The mixture A₁₀B₁₀ in a three-dimensional trap, with Gaussian forces

Ten bosons A of mass 1 and ten bosons B of mass 6 move in ℝ³, each with p²/2m + ½mx² (ħ = ω = 1). A pair at distance r has V = 0.1 exp(−r²) for AA, V = 0.1 exp(−r²) for AB and V = −0.2 exp(−r²) for BB. E is the ground-state energy.

Bounds, including those on the pairs' levels, are rounded outwards (lower ones down, upper ones up). The gap and percentages come from the printed numbers.

The total mass is 10 + 60 = 70. Post's identity makes H − 3/2 a sum of pair terms ½wp² + ½kr² + V, with k = mm′/70 and w = (m + m′)²/(70mm′). Bazley's projection certifies their levels.
pair | number | k | w | √(wk) | first order | level ≥
AA | 45 | 1/70 | 2/35 | 0.02857 | 0.0429 + 0.0192 | 0.0570
AB | 100 | 3/35 | 7/60 | 0.1000 | 0.1500 + 0.0314 | 0.1787
BB | 45 | 18/35 | 2/35 | 0.1714 | 0.2571 − 0.1299 | 0.1228
So E ≥ 1.5 + 45 × 0.0570 + 100 × 0.1787 + 45 × 0.1228 = 27.4610.

The internal kinetic energy of A₁₀ and B₁₀ can be reshared, since any normalized mix of pᵢ − P/N, pⱼ − P′/N′ and two species' relative momentum is conjugate to r, with P and P′ their total momenta. A share s from N bosons of total mass M gives like pairs w = 4s/M, and n unlike pairs √w = Σ√(s(N − 1)²/Mn) + √((M + M′)²/70MM′n). A gives 0.115 (was 1/7) to AA and 0.885 (was 6/7) to AB; B gives 0.079 (was 1/7) to AB and 0.921 (was 6/7) to BB (0.25 s to optimize).
pair | w, rounded down | √(wk) | first order | level ≥
AA | 0.115 × 2/5 ≥ 0.046000 | 0.025635 | 0.0385 + 0.0214 | 0.0536
AB | [√(0.885 × 81/1000) + √(0.079 × 27/2000) + √(7/6000)]² ≥ 0.11192 | 0.09794 | 0.1469 + 0.0319 | 0.1761
BB | 0.921 × 1/15 ≥ 0.061400 | 0.1776996 | 0.2665 − 0.1281 | 0.1340
Now E ≥ 1.5 + 45 × 0.0536 + 100 × 0.1761 + 45 × 0.1340 = 27.5520.

From above take exp(−½Σar²), with a = 0.009 for AA, 0.073 for AB and 0.61 for BB. A pair has ⟨r²⟩ = (3/2)R and ⟨exp(−r²)⟩ = (1 + R)^(−3/2), where R is its resistance in a network of conductances a. Modes within A have stiffness 10 × 0.009 + 10 × 0.073 = 0.82 and within B have stiffness 10 × 0.073 + 10 × 0.61 = 6.83. Energies are rounded up.
pair | R | (3/4)a(1/m + 1/m′) | (3/4)kR | ⟨V⟩ | all such pairs
AA | 2/0.82 ≈ 2.439 | 0.013500 | 0.026133 | 0.015681 | 2.489130
AB | (9/10)/0.82 + (9/10)/6.83 + 1/7.300 ≈ 1.36632 | 0.063875 | 0.087835 | 0.027472 | 17.918200
BB | 2/6.83 ≈ 0.292826 | 0.152500 | 0.112948 | −0.136056 | 5.822640
With the centre of mass, E ≤ 27.7300.

So 27.5520 ≤ E ≤ 27.7300. The gap 0.1780 is 1.9% of the trial state's Σ|⟨V⟩| = 9.58, and resharing closed 34% of Post's. Gaussians of the unrounded widths overshoot the reshared levels by totals of 0.1061 for AA, 0.0642 for AB and 0.0069 for BB, leaving 0.0008 for the trial state's extra kinetic energy and rounding. Attraction wins, as E is below the free 30.

Changing only AB gives:
V for AB | A's share to AB | Post | reshared | upper
−0.1 exp(−r²) | 0.944 | 21.181 | 21.329 | 21.600
0.05 exp(−r²) | 0.9 | 26.091 | 26.156 | 26.317
0.2 exp(−r²) | 0.848 | 29.851 | 29.981 | 30.349